A particle in a wavy disc with the harmonics 4 and 6

A hard wall follows (0.8ρ cos t, ρ sin t), with ρ = 1 + 0.1 cos 4t + 0.05 cos 6t. Bound the lowest eigenvalue λ of the continuum −∇² inside.

Bounds, including those on the sums u and v, are rounded outwards (lower ones down, upper ones up). Percentages come from the printed bounds.

The area is 0.805π, so Faber–Krahn gives λ ≥ 7.184. In polar coordinates, these two sums solve −∇²ψ = k²ψ exactly, for k = 2.7 and 2.88:

u = J₀(2.7r) − 0.17 J₂(2.7r) cos 2θ + 2.5 J₄(2.7r) cos 4θ + 18 J₆(2.7r) cos 6θ
v = J₀(2.88r) − 0.27 J₂(2.88r) cos 2θ + 1.9 J₄(2.88r) cos 4θ + 12 J₆(2.88r) cos 6θ

Along the part of the wall that symmetry doesn't repeat, with each term rounded to four decimals and left out if that gives zero:

t | r, θ | u on the wall | v on the wall
0° | 0.920, 0.0° | −0.0404 − 0.0754 + 0.1805 + 0.0734 = 0.1381 | −0.1198 − 0.1254 + 0.1698 + 0.0698 = −0.0056
7.5° | 0.902, 9.3° | −0.0156 − 0.0703 + 0.1342 + 0.0367 = 0.0850 | −0.0956 − 0.1173 + 0.1264 + 0.0349 = −0.0516
15° | 0.856, 18.5° | 0.0500 − 0.0564 + 0.0387 − 0.0176 = 0.0147 | −0.0305 − 0.0950 + 0.0367 − 0.0169 = −0.1057
22.5° | 0.803, 27.4° | 0.1284 − 0.0381 − 0.0377 − 0.0329 = 0.0197 | 0.0489 − 0.0648 − 0.0359 − 0.0316 = −0.0834
30° | 0.769, 35.8° | 0.1802 − 0.0198 − 0.0778 − 0.0220 = 0.0606 | 0.1023 − 0.0339 − 0.0743 − 0.0211 = −0.0270
37.5° | 0.772, 43.8° | 0.1752 − 0.0026 − 0.0982 − 0.0034 = 0.0710 | 0.0971 − 0.0045 − 0.0937 − 0.0033 = −0.0044
45° | 0.815, 51.3° | 0.1101 + 0.0147 − 0.1077 + 0.0229 = 0.0400 | 0.0303 + 0.0250 − 0.1023 + 0.0220 = −0.0250
52.5° | 0.883, 58.5° | 0.0105 + 0.0330 − 0.0928 + 0.0577 = 0.0084 | −0.0698 + 0.0552 − 0.0876 + 0.0551 = −0.0471
60° | 0.954, 65.2° | −0.0853 + 0.0503 − 0.0324 + 0.0766 = 0.0092 | −0.1630 + 0.0829 − 0.0304 + 0.0728 = −0.0377
67.5° | 1.008, 71.7° | −0.1516 + 0.0643 + 0.0698 + 0.0414 = 0.0239 | −0.2251 + 0.1047 + 0.0650 + 0.0392 = −0.0162
75° | 1.037, 77.9° | −0.1853 + 0.0741 + 0.1772 − 0.0424 = 0.0236 | −0.2557 + 0.1197 + 0.1644 − 0.0400 = −0.0116
82.5° | 1.048, 84.0° | −0.1970 + 0.0797 + 0.2517 − 0.1211 = 0.0133 | −0.2662 + 0.1284 + 0.2333 − 0.1141 = −0.0186
90° | 1.050, 90.0° | −0.1992 + 0.0816 + 0.2773 − 0.1514 = 0.0083 | −0.2681 + 0.1313 + 0.2570 − 0.1427 = −0.0225

A fine grid with a bound on the second derivative proves u ≥ 0.0046 and v ≤ −0.0041 on the whole wall. As v(0) = 1, a nodal domain of v lies inside, so λ ≤ 2.88² = 8.2944. If u were negative somewhere inside, that nodal domain would have the level 2.7², and so by Faber–Krahn an area of at least 0.7933π. For r ≤ 0.15, |Jₘ(x)| ≤ (x/2)ᵐ/m! gives u ≥ J₀(0.405) − 0.004 > 0. The remaining area 0.7825π is too small. So u is positive, and by Barta λ ≥ 2.7² = 7.29. Linear programs for the coefficients, which must leave a margin for the gaps in the grid, give:

highest order | lower | upper | gap/upper | time
0 | 5.24 | 9.88 | 47% | 0.1 s
2 | 6.03 | 9.60 | 37% | 0.3 s
4 | 6.99 | 8.59 | 19% | 0.4 s
8 | 7.40 | 8.18 | 9.5% | 0.5 s
14 | 7.67 | 7.90 | 2.9% | 0.7 s
22 | 7.735 | 7.832 | 1.2% | 1.2 s
34 | 7.753 | 7.814 | 0.78% | 1.6 s

The best lower bound, 7.753, beats Faber–Krahn by 7.9%.